Raising a lower bound a few operators at a time: the π and unpaired electrons of the radical cation of propiolactone with its C3–C4 bond stretched to 1.90 Å

C₃H₄O₂⁺, the radical cation of propiolactone (SMILES O=C1CCO1, with its heavy atoms numbered from the left), with its C3–C4 bond stretched from 1.52 to 1.90 Å. Bond lengths in Å: O1–C2 1.17. We keep 5 electrons in 4 localized ROHF/6-31G orbitals of the doublet, and freeze the other 32. Filled in the mean field: 1 = π(O1–C2), 2 = p(O5). Half filled: 3 = p(O1). Empty: 4 = π*(O1–C2).

Let a_p and b_p remove an up and a down electron from orbital p, and E_pq = a_p†a_q + b_p†b_q. Then H = Σ h_pq E_pq + ½ Σ (pq|rs) (E_pq E_rs − δ_qr E_ps) is defined by these rounded integrals, with h_pq = h_qp and (pq|rs) = (qp|rs) = (rs|pq). Any others are set to zero. That can drop small repulsion integrals, apart from their mean field, which we add to h. With that and the rounding, this H is only a model of the active space. Energies are in millihartree.
h11 = −2752, h22 = −2301, h33 = −2691, h44 = −2051, h12 = −27, h14 = −162, h24 = 21
(11|11) = 692, (11|22) = 259, (11|33) = 635, (11|44) = 473, (22|22) = 696, (22|33) = 261, (22|44) = 399, (33|33) = 719, (33|44) = 428, (44|44) = 550
(12|12) = 8, (13|13) = 31, (14|14) = 112, (23|23) = 2, (24|24) = 76, (34|34) = 9
(11|12) = −12, (11|14) = 132, (11|24) = −63, (22|12) = −11, (22|14) = −56, (22|24) = 126, (33|12) = −16, (33|14) = 133, (33|24) = −45, (44|12) = 19, (44|14) = −40, (44|24) = −51
(12|14) = −23, (12|24) = −15, (13|23) = −3, (13|34) = 14, (14|24) = 4

E₀ is the lowest energy of this finite-basis H for 5 electrons with total spin 1/2. ⟨H⟩ is linear in the moments γ_pq = ⟨E_pq⟩ and Γ(pq|rs) = ⟨E_pq E_rs⟩ − δ_qr γ_ps, the spin-free one- and two-electron reduced density matrices (RDMs). As H is real, we can take the state to be real, with γ_pq = γ_qp and Γ(pq|rs) = Γ(rs|pq) = Γ(qp|sr). Minimizing ⟨H⟩ over all values of the moments that meet a chosen set of necessary conditions is a semidefinite program, and gives a lower bound (the variational 2-RDM method, or bootstrap).

Our operators are the excitations E_pq, the triplet excitations M_pq = √6 b_p†a_q, the singlet pairs S_pq = b_q a_p + b_p a_q, the triplet pairs T_pq = √6 a_q a_p, the hole pairs S† and T†, and c_p = √2 a_p and c†. The square roots only clear fractions. Averaging a state over all directions of its spin leaves γ and Γ unchanged, so we always do so, for trial states too. Then γ and Γ determine the averages of our operators' products. Normal ordering gives
⟨E_pq†E_rs⟩ = δ_pr γ_qs + Γ(qp|rs)
⟨M_pq†M_rs⟩ = 3δ_pr γ_qs − Γ(qp|rs) − 2Γ(qs|rp)
⟨S_pq†S_rs⟩ = Γ(pr|qs) + Γ(ps|qr)
⟨T_pq†T_rs⟩ = Γ(pr|qs) − Γ(ps|qr)
For holes, add 2δ_pq w_rs + 2δ_rs w_pq − δ_ps w_rq − δ_rq w_ps to each Γ(pq|rs), where w = δ − γ.

The N-representability conditions that we impose are:
- Sum rules, two for the number of electrons and one for the total spin: R = Σ γ_pp − 5, R_pq = Σ_r Γ(pq|rr) − 4γ_pq and V = Σ Γ(pq|qp) + 4 are zero.
- Box bounds: 0 ≤ γ_pp ≤ 2, 0 ≤ Γ(pp|qq) ≤ 4, and any other γ is within ±1 and Γ within ±2.
- ⟨A†A⟩ ≥ 0 for each single operator A above.
- The square O†O has ⟨O†O⟩ ≥ 0 for every real combination O of the operators in a chosen basis, so that their moment matrix ⟨A†B⟩ is positive semidefinite. It has a block for each type of operator, and the constant 1 counts as type E. Complete blocks give the P (S, T), Q (S†, T†) and G (E, M) conditions.

This H is small enough to diagonalize, so we do that first. To make a trial state, we take the main kets of the exact lowest state, and optimize and round their amplitudes. This trial state, which we don't normalize, gives an upper bound. In its kets, pq creates the singlet pair a_p†b_q† + a_q†b_p†, pp creates a_p†b_p†, and a lone p creates a_p†.
ψ = 50|11 22 3⟩ − 5|22 44 3⟩ − 3|11 44 3⟩ + 2|22 34 1⟩
Its energy is U ≈ −8645.089, and its correlation energy, counted from its first ket, is 15.1. The orbitals hold 1.98, 1.99, 1.00 and 0.03 electrons. By the gap we mean U minus the lower bound, and by a gain or loss a rise or fall of the lower bound. We also solve with complete blocks beforehand, and use that bound and E₀ to judge our progress and decide when to stop.

We start from 41 operators, and add 4 by a quick search that, after each solve, takes the candidate with the highest estimated gain per operator. That gives this basis:
Complete blocks: c, c†
Block E: all but E12, E13, E21, E31, E34, E42 and E43
Block M: all but M12, M21, M31, M34, M42 and M43
Block S: all but S12, S13, S24 and S34
Block S†: all but S12†, S13† and S34†
Block T: T14, T23
Block T†: T14†, T23†
The bound is then −8661.56.

At each step we look for single operators or small groups that would rule out the current minimizer, and shortlist them, mainly by cheap estimates that use ψ. We try each candidate by solving again, and keep the one that raises the bound most per operator. Those that we show or work through are picked afterwards: the winner, and a sample that favours large gains and violations. Choices are made before rounding, and ties or very near ties are broken arbitrarily. Gains, losses and computed bounds follow from the rounded gaps, so a very small gain or loss shows as zero. Moments, matrix entries, weights and other diagnostics are each rounded from unrounded values, so they can disagree in the last digits, or show as zero when small. Numbers are computed in floating point unless they are called proved. Proved bounds are rounded outwards, and the windows between them come from the printed numbers, as do percentages. By the minimizer we mean the optimal moments, taken near their analytic centre if they aren't unique.

The dual solution is a certificate: it writes ⟨H⟩ as the bound plus nonnegative terms, such as weighted squares. A term's slack is its value in ψ, so the slacks add up to the gap and show where the bound, or ψ, falls short. In a tight certificate, an operator's square can therefore have a large weight only if the operator nearly annihilates ψ. A certificate's split into squares isn't unique, so squares that we quote in different places can come from different splits. In tables, O combines the new operators, and perhaps some already in the basis, so that its square has a negative average at the minimizer.

Step 1. The gap is 16.47. We try 23 candidates, and show 6.
add | O | ⟨O†O⟩ | in ψ | gain
E21 | E21 − 0.8 E11 + 0.6 E22 | −4.1 | 0.19 | 5.91
M12 | M11 + M12 | −12 | 0.1 | 6.85
M21 | M11 + M21 | −12 | <0.1 | 6.69
S12 | S12 − 0.8 S11 | −2.0 | 4.5 | 2.08
S12† | S11† − S12† | −7.8 | 0.04 | 7.54
T13† | T13† + T23† | −6.1 | 0.04 | 2.04
We keep S12†, which puts a singlet pair into π(O1–C2) and p(O5). Since S12† puts an electron into the nearly full p(O5), it nearly annihilates ψ, and its square averages to about 0 there. The new certificate has S12† in the square of S14† + 0.86 S24† − 0.49 S12† + 0.03 S11† + …, with weight 65, and its cross terms with S12† supply −4.0 of the coefficient −24 of Γ(11|12) in ⟨H⟩.

If a square averages to −v at the minimizer, forcing it up to zero should raise the bound by about kv²/2, where k is its stiffness. A new operator often gains more than that, since it allows other squares too. One extra solve gives the stiffness of every square: 1/k = gᵀ(∇²Φ)⁻¹g, where g is the gradient of that average with respect to the independent moments, and Φ = −μ Σ log det is the interior-point solver's barrier, summed over the blocks and scalar inequalities, at the central path's point with μ = gap/200. These estimates can be a poor guide, so we leave them out at steps where box bounds account for much of the gap, and out of a step's table, or its set of worked examples, if that has an estimate far above the gap.

Step 2. The gap is 8.93. We try 22 candidates, and show 10.
The minimizer has Γ(12|22) = 0.035 (0.00 in ψ; coefficient −22 in ⟨H⟩, counting every term with this moment), γ22 = 1.965 (1.993 in ψ), Γ(11|22) = 3.880, Γ(12|21) = −1.95 and Γ(22|22) = 1.950. For O = M22 + 0.8 M12,
⟨O†O⟩ = [3γ22 − 3Γ(22|22)] + 0.64[3γ22 − 2Γ(11|22) − Γ(12|21)] − 4.8Γ(12|22) = 0.045 + 0.054 − 0.168 = −0.069, against 0.044 in ψ.
Adding M12 would give the enlarged matrix the lowest eigenvalue −0.067, whose eigenvector's square has stiffness 330, which suggests a gain of 0.74. It gains 1.90.
Other candidates:
add | lowest eigenvector of the enlarged matrix | eigenvalue −v | eigenvector's square in ψ | k | kv²/2 | gain
E12 | 0.7 E12 + 0.5 E22 − 0.4 E11 + 0.2 E24 + … | −0.017 | 0.020 | 1700 | 0.25 | 0.40
E21 | 0.9 E21 − 0.3 E22 + 0.3 E11 − 0.08 E44 + … | −0.014 | 0.015 | 1700 | 0.17 | 0.27
E31, E34 | E34 − 0.2 E32 + 0.2 E31 + … | −0.10 | 0.074 | 310 | 1.6 | 2.41
M21 | 0.7 M21 + 0.7 M11 + 0.3 M44 + 0.2 M24 + … | −0.11 | 0.027 | 190 | 1.1 | 2.09
S13, S34 | S34 − 0.2 S23 + 0.2 S13 | −0.046 | 0.076 | 430 | 0.45 | 0.50
S13† | 0.7 S13† − 0.7 S23† | −0.045 | 0.0075 | 240 | 0.24 | 0.24
S13†, S34† | 0.8 S23† − 0.6 S13† − 0.3 S34† | −0.13 | 0.064 | 140 | 1.2 | 2.41
S34† | S23† − 0.2 S34† | −0.068 | 0.064 | 430 | 1.0 | 1.30
T24† | 0.7 T24† + 0.7 T14† | −0.10 | 0.002 | 150 | 0.75 | 1.61
We keep M21, which moves an electron from π(O1–C2) to p(O5) and flips its spin. Since M21 puts an electron into the nearly full p(O5), it nearly annihilates ψ, and its square averages to only 0.021 there. The new certificate has M21 in the square of M44 − 0.81 M14 + 0.78 M21 + 0.11 M33 + …, with weight 18, and its cross terms with M21 supply all of the coefficient −6 of Γ(13|32) in ⟨H⟩.

Step 3. The gap is 6.84. We try 19 candidates, and show 10.
Terms with most slack, taking at most one from each block: the square of E22 − 0.93 E14 + 0.89 E44 − 2.54 + … with weight 154 has 2.5; the square of M14 − 0.49 M11 − 0.29 M21 − 0.11 M33 + … with weight 65 has 1.2.
(a) The minimizer has Γ(13|34) = −0.14 (−0.05 in ψ; coefficient 28 in ⟨H⟩), Γ(34|43) = −0.046 (−0.01 in ψ; coefficient 9 in ⟨H⟩), γ11 = 1.96, γ14 = −0.04, γ44 = 0.046 and Γ(13|31) = −0.99. For O = E34 + 0.2 E31,
⟨O†O⟩ = [γ44 + Γ(34|43)] + 0.04[γ11 + Γ(13|31)] + 0.4[γ14 + Γ(13|34)] = 0.000 + 0.039 − 0.072 = −0.033, against 0.026 in ψ.
Adding E31 and E34 would give eigenvalue −0.037 and stiffness 800, so we expect 0.55. They gain 1.08, and separately they gain 0.00 and 0.01.
(b) The minimizer has Γ(23|34) = 0.14 (0.00 in ψ; coefficient 0 in ⟨H⟩) and Γ(13|34) = −0.14 (−0.05 in ψ; coefficient 28 in ⟨H⟩). For A = S13†, B = S23† and C = S34†,
⟨A†A⟩ = 2 − γ11 − γ33 + Γ(11|33) + Γ(13|31) = 0
⟨A†B⟩ = −γ12 + Γ(12|33) + Γ(13|32) = 0.012, ⟨B†B⟩ = 2 − γ22 − γ33 + Γ(22|33) + Γ(23|32) = 0
⟨A†C⟩ = −γ14 + Γ(13|34) + Γ(14|33) = −0.15, ⟨B†C⟩ = −γ24 + Γ(23|34) + Γ(24|33) = 0.13, ⟨C†C⟩ = 2 − γ33 − γ44 + Γ(33|44) + Γ(34|43) = 0.97
So O = A − 0.9B + 0.3C has ⟨O†O⟩ = −0.095, against 0.075 in ψ.
Adding S13† and S34† would give eigenvalue −0.051 and stiffness 210, so we expect 0.27. They gain 1.10, and separately they gain 0.01 and 0.19.
(c) The minimizer has Γ(44|44) = 0.042 (0.027 in ψ) and γ24 = −0.08 (0.00 in ψ; coefficient 42 in ⟨H⟩). For A = M44, B = M24 and C = M42,
⟨A†A⟩ = 3γ44 − 3Γ(44|44) = 0.0098
⟨A†B⟩ = −3Γ(24|44) = −0.0070, ⟨B†B⟩ = 3γ44 − 2Γ(22|44) − Γ(24|42) = 0.077
⟨A†C⟩ = 3γ24 − 3Γ(24|44) = −0.240, ⟨B†C⟩ = −3Γ(24|24) = 0.545, ⟨C†C⟩ = 3γ22 − 2Γ(22|44) − Γ(24|42) = 5.85
So O = A − 0.5B + 0.1C has ⟨O†O⟩ = −0.0080, against 0.038 in ψ.
Adding M42 would give eigenvalue −0.022 and stiffness 380, so we expect 0.09. It gains 0.22.
Gains from other candidates: E12 and E21 → 0.66; E21 → 0.22; M12 → 0.61; M34 → 0.03; S24 → 0.13; S34† → 0.19; T24† → 0.28.
We keep M12, which moves an electron from p(O5) to π(O1–C2) and flips its spin. The new certificate has M12 in the square of M44 + 0.86 M21 + 0.64 M12 + 0.04 M33 + …, with weight 15, and its cross terms with M12 supply −1.5 of the coefficient −6 of Γ(13|32) in ⟨H⟩.

Step 4. The gap is 6.23. We try 13 candidates, and show 9.
The minimizer has γ33 = 1.031 (1.000 in ψ) and Γ(13|32) = 0.033 (0.000 in ψ; coefficient −6 in ⟨H⟩). For A = T23† and B = T13†,
⟨A†A⟩ = 6 − 3γ22 − 3γ33 + Γ(22|33) − Γ(23|32) = 0
⟨A†B⟩ = −3γ12 + Γ(12|33) − Γ(13|32) = −0.043, ⟨B†B⟩ = 6 − 3γ11 − 3γ33 + Γ(11|33) − Γ(13|31) = 0.01
So O = A + 0.9B has ⟨O†O⟩ = −0.069, against 0.038 in ψ.
Adding T13† would give eigenvalue −0.040 and stiffness 230, so we expect 0.18. It gains 0.21.
Other candidates:
add | eigenvector | −v | in ψ | k | kv²/2 | gain
E21 | 0.9 E21 + 0.3 E24 − 0.3 E14 − 0.3 E33 + … | −0.0087 | 0.0094 | 4400 | 0.17 | 0.27
E31, E34 | E34 + 0.2 E31 + 0.04 E32 + … | −0.029 | 0.021 | 1800 | 0.76 | 0.80
E42 | 0.7 E14 + 0.4 E33 − 0.3 E22 − 0.04 E42 + … | −0.0016 | 0.010 | 19000 | 0.02 | 0.09
M42 | 0.7 M14 − 0.4 M24 − 0.4 M21 + 0.06 M42 + … | −0.010 | 0.017 | 2100 | 0.11 | 0.19
S12 | S44 − 0.1 S14 + 0.1 S11 − 0.05 S12 + … | −0.0037 | 0.0084 | 5700 | 0.04 | 0.09
S13† | 0.7 S13† − 0.7 S23† | −0.043 | 0.0075 | 180 | 0.17 | 0.17
T24† | 0.9 T24† + 0.4 T14† | −0.0054 | 0.00090 | 1300 | 0.02 | 0.03
T34† | T23† + 0.04 T34† | −0.0040 | 0.015 | 7500 | 0.06 | 0.14
We keep E31 and E34. To see why E34 and E31 go together, note that E34|22 34 1⟩ = −2 E31|11 22 3⟩. These kets have amplitudes 2 and 50 in ψ, so they cancel in E34 + 0.08 E31. Its square averages to 0.013 in ψ, against 0.020 for E34 alone. The new certificate has E31 in the square of E34 + 0.13 E31 + …, with weight 84, and its cross terms with E31 supply 22 of the coefficient 28 of Γ(13|34) in ⟨H⟩.

Step 5. The gap is 5.43. We try 13 candidates, and show 9.
The minimizer has γ33 = 1.022 (1.000 in ψ) and Γ(13|32) = 0.04 (0.00 in ψ; coefficient −6 in ⟨H⟩). For A = T23† and B = T13†,
⟨A†A⟩ = 6 − 3γ22 − 3γ33 + Γ(22|33) − Γ(23|32) = 0.000
⟨A†B⟩ = −3γ12 + Γ(12|33) − Γ(13|32) = −0.050, ⟨B†B⟩ = 6 − 3γ11 − 3γ33 + Γ(11|33) − Γ(13|31) = 0.03
So O = A + 0.8B has ⟨O†O⟩ = −0.061, against 0.033 in ψ.
Adding T13† would give eigenvalue −0.038 and stiffness 240, so we expect 0.17. It gains 0.21.
Other candidates:
add | eigenvector | −v | in ψ | k | kv²/2 | gain
E13 | 0.7 E23 − 0.7 E13 + … | −0.020 | 0.0073 | 240 | 0.05 | 0.05
E21 | 0.9 E21 + 0.3 E24 − 0.3 E33 − 0.2 E14 + … | −0.0087 | 0.0081 | 7100 | 0.27 | 0.55
M42 | 0.5 M44 + 0.5 M14 − 0.5 M24 + 0.07 M42 + … | −0.014 | 0.015 | 740 | 0.07 | 0.17
S12 | S44 − 0.3 S14 + 0.1 S11 − 0.03 S12 + … | −0.0022 | 0.0058 | 14000 | 0.03 | 0.08
S12, S24 | 0.9 S44 − 0.3 S14 + 0.3 S24 + 0.1 S11 + … | −0.0040 | 0.0081 | 3900 | 0.03 | 0.11
S13† | 0.7 S13† − 0.7 S23† | −0.052 | 0.0075 | 230 | 0.31 | 0.29
S34† | S23† − 0.04 S34† | −0.0014 | 0.0050 | 14000 | 0.01 | 0.04
T24† | 0.8 T24† + 0.6 T14† | −0.0040 | 0.0018 | 1200 | 0.01 | 0.01
We keep E21, which moves an electron from π(O1–C2) to p(O5).

Step 6. The gap is 4.88. We try 10 candidates.
Slack in each block or other part of the certificate, leaving out any that rounds to zero: single operators 1.18, E 2.61, M 0.54, S 0.17, S† 0.38.
As a check, we then solve for each operator not yet in block E, with these gains: E12 → 0.71; E13 → 0.00; E42 → 0.17; E43 → 0.00.
And for each not yet in block M: M31 → 0.00; M34 → 0.00; M42 → 0.06; M43 → 0.00.
And for each not yet in block S: S12 → 0.01; S13 → 0.00; S24 → 0.04; S34 → 0.00.
And for each not yet in block S†: S13† → 0.09; S34† → 0.04.
And for each not yet in block T†: T12† → 0.00; T13† → 0.05; T24† → 0.00; T34† → 0.00.
The best of these is also the best of our candidates. We keep E12, which moves an electron from p(O5) to π(O1–C2).

Step 7. The gap is 4.17. We try 9 candidates, and show 6.
Terms with most slack: the square of S13† with weight 98 has 1.1; the square of E34 + 0.13 E31 + … with weight 72 has 1.0.
(a) The minimizer has γ14 = −0.043 (−0.035 in ψ; coefficient −324 in ⟨H⟩) and γ11 = 1.964 (1.977 in ψ). For A = E21, B = E24, C = E12 and D = E42,
⟨A†A⟩ = γ11 + Γ(12|21) = 0.0116
⟨A†B⟩ = γ14 + Γ(12|24) = −0.0065, ⟨B†B⟩ = γ44 + Γ(24|42) = 0.0163
⟨A†C⟩ = Γ(12|12) = 0.0148, ⟨B†C⟩ = Γ(12|42) = −0.0022, ⟨C†C⟩ = γ22 + Γ(12|21) = 0.027
⟨A†D⟩ = Γ(12|42) = −0.002, ⟨B†D⟩ = Γ(24|24) = −0.147, ⟨C†D⟩ = Γ(12|24) = 0.037, ⟨D†D⟩ = γ22 + Γ(24|42) = 1.96
So O = A + 0.9B − 0.5C + 0.08D has ⟨O†O⟩ = −0.0049, against 0.0012 in ψ.
Adding E42 would give eigenvalue −0.0036 and stiffness 19000, so we expect 0.12. It gains 0.23.
(b) The minimizer has Γ(13|32) = 0.033 (0.000 in ψ; coefficient −6 in ⟨H⟩) and γ33 = 1.020 (1.000 in ψ). For A = S13† and B = S23†,
⟨A†A⟩ = 2 − γ11 − γ33 + Γ(11|33) + Γ(13|31) = 0
⟨A†B⟩ = −γ12 + Γ(12|33) + Γ(13|32) = 0.037, ⟨B†B⟩ = 2 − γ22 − γ33 + Γ(22|33) + Γ(23|32) = 0
So O = A − B has ⟨O†O⟩ = −0.074, against 0.015 in ψ.
Adding S13† would give eigenvalue −0.037 and stiffness 220, so we expect 0.15. It gains 0.15.
(c) The minimizer has γ33 = 1.020 (1.000 in ψ). For A = S23† and B = S34†,
⟨A†A⟩ = 2 − γ22 − γ33 + Γ(22|33) + Γ(23|32) = 0
⟨A†B⟩ = −γ24 + Γ(23|34) + Γ(24|33) = 0.031, ⟨B†B⟩ = 2 − γ33 − γ44 + Γ(33|44) + Γ(34|43) = 0.98
So O = A − 0.03B has ⟨O†O⟩ = −0.0010, against 0.0044 in ψ.
Adding S34† would give eigenvalue −0.0010 and stiffness 21000, so we expect 0.01. It gains 0.03.
Gains from other candidates: M42 → 0.15; S24 → 0.01; T13† → 0.07.
We keep E42, which moves an electron from p(O5) to π*(O1–C2). Note that E24|11 44 3⟩ = E42|11 22 3⟩. These kets have amplitudes −3 and 50 in ψ, so they cancel in E24 + 0.06 E42. Its square averages to 0.000011 in ψ, against 0.0071 for E24 alone. The new certificate has E42 in the square of E21 − 0.57 E12 + 0.52 E24 + 0.05 E42 + …, with weight 63.

Step 8. The gap is 3.94. We try 9 candidates, and show 5.
add | eigenvector | −v | in ψ | k | kv²/2 | gain
E13 | 0.8 E23 − 0.7 E13 + … | −0.0056 | 0.0070 | 310 | <0.01 | 0.00
E13, E43 | 0.7 E23 − 0.7 E13 − 0.08 E43 + … | −0.011 | 0.0081 | 330 | 0.02 | 0.02
M42 | 0.8 M21 + 0.4 M12 + 0.4 M24 − 0.04 M42 + … | −0.0039 | 0.0053 | 9300 | 0.07 | 0.13
S13† | 0.7 S13† − 0.7 S23† | −0.030 | 0.0075 | 280 | 0.13 | 0.14
T13† | 0.8 T23† + 0.6 T13† | −0.015 | 0.019 | 260 | 0.03 | 0.04
We keep S13†, which puts a singlet pair into π(O1–C2) and p(O1).

With 9 operators added, the bound is −8648.89 and the gap is 3.80. We stop here, because little is left to gain in this way.

To judge what completing one block would gain, we can add up kv²/2 over the negative eigenvectors that it would have at the last minimizer:
block | lowest eigenvalue | Σ kv²/2 | gain
E | −0.0000048 | <0.01 | 0.00
M | −0.0040 | 0.07 | 0.13
S | −0.00064 | <0.01 | 0.02
S† | −0.010 | 0.22 | 0.45
T | 0.021 | 0 | 0.00
T† | 0.0009 | 0 | 0.00
Completing every block, which gives all of P, Q and G, would leave a gap of 3.21. Adding the T1 and T2 conditions as well, ⟨O†O + OO†⟩ ≥ 0 for every cubic O, would leave 0.320.

Every eigenstate is also stationary, with ⟨[H, E_pq]⟩ = 0, which is linear in the same moments.
This is what the most violated of these conditions would have gained at step 4, where the gap was 6.23 and our choice gained 0.80:
condition | value at the minimizer | gain
⟨[H, E12]⟩ = 0 | 6.5 | 0.29
⟨[H, E14]⟩ = 0 | −4.2 | 0.02
⟨[H, E24]⟩ = 0 | 7.7 | 0.03
Imposing them for all p and q gains 0.37 at that step, 0.04 with the final basis, and 0.00 with complete blocks.

For a proof in whole numbers, we take the conditions that we chose, and leave out operators or split blocks wherever that loses little. We then search for whole numbers near their sum-of-squares certificate for 20⟨H⟩, by lattice reduction and simulated annealing, having found nothing good enough for 10⟨H⟩. Each Gram matrix Z below is given by its lower triangle. It is positive semidefinite, since in Gaussian elimination every pivot is positive, and so Σ Z_AB ⟨A†B⟩ ≥ 0.

1: 14411
E14: 7201 3758
E22: −4990 −2542 1762
E44: −4526 −2252 1563 1425
E21: −1366 −469 288 449 1332
E12: 202 −29 39 −74 −705 412
E11: −2065 −979 679 653 390 −144 334
E24: 264 255 −181 −74 503 −298 57 295
E41: 783 404 −273 −245 −73 9 −110 18 44
E42: 1 10 −9 0 53 −31 9 28 0 3
Pivots: 14411, 160, 19, 2.9, 173, 15, 0.02, 30, 0.10, 0.02

E34: 1324
E31: 174 23
Pivots: 1324, 0.13

M14: 929
M21: 256 496
M44: 355 313 259
M12: 135 247 158 127
M11: −94 108 32 49 57
M24: 42 140 86 71 36 50
M41: −96 −31 −39 −16 8 −6 10
M33: −59 −7 −18 −4 9 0 6 4
Pivots: 929, 425, 15, 3.9, 2.4, 6.6, 0.002, 0.04

S44: 942
S11: 97 10
S22: 68 7 5
S33: 29 3 2 3
Pivots: 942, 0.01, 0.09, 2

S22†: 3421
S24†: 1805 2488
S33†: 8 0 1397
S11†: 756 360 152 743
S14†: 79 809 140 432 721
S12†: −149 −632 −30 117 −182 255
S44†: 298 106 16 117 19 17 32
Pivots: 3421, 1536, 1397, 559, 7.6, 12, 0.005

S13†: 1849
S23†: −82 1256
Pivots: 1849, 1252

Sum rules: −25099 R + 5859 R11 − 498 R12 + 5214 R14 − 1046 R22 − 1800 R24 + 5010 R33 + 3512 R44 − 608 V
Subtract the averages of all these from 20⟨H⟩. For example, these coefficients of 20⟨H⟩ split as follows:
γ14: −6480 = 14874 (E) + 42 (M) − 540 (S†) − 20856 (sum rules)
Γ(11|14): 5280 = −2178 (E) + 516 (M) + 1728 (S†) + 5214 (sum rules)
Γ(12|21): 160 = 1744 (E) − 623 (M) + 255 (S†) − 1216 (sum rules)
Γ(13|31): 620 = 23 (E) − 36 (M) + 1849 (S†) − 1216 (sum rules)
Γ(14|14): 2240 = 808 (E) + 576 (M) + 388 (S) + 468 (S†)
The remainder is −172984 + 4Γ(11|44) + 2Γ(33|44), which by the box bounds is at least −172984.
So E₀ ≥ −172984/20. The computed bound was −8648.89, so this shorter proof gives up 0.31.

With the trial state, we have proved −8649.20 ≤ E₀ ≤ −8645.08, a window of 4.12, or 27% of ψ's correlation energy. Our earlier diagonalization gave E₀ ≈ −8645.37, so the lower bound is off by 3.83 and the upper by 0.29.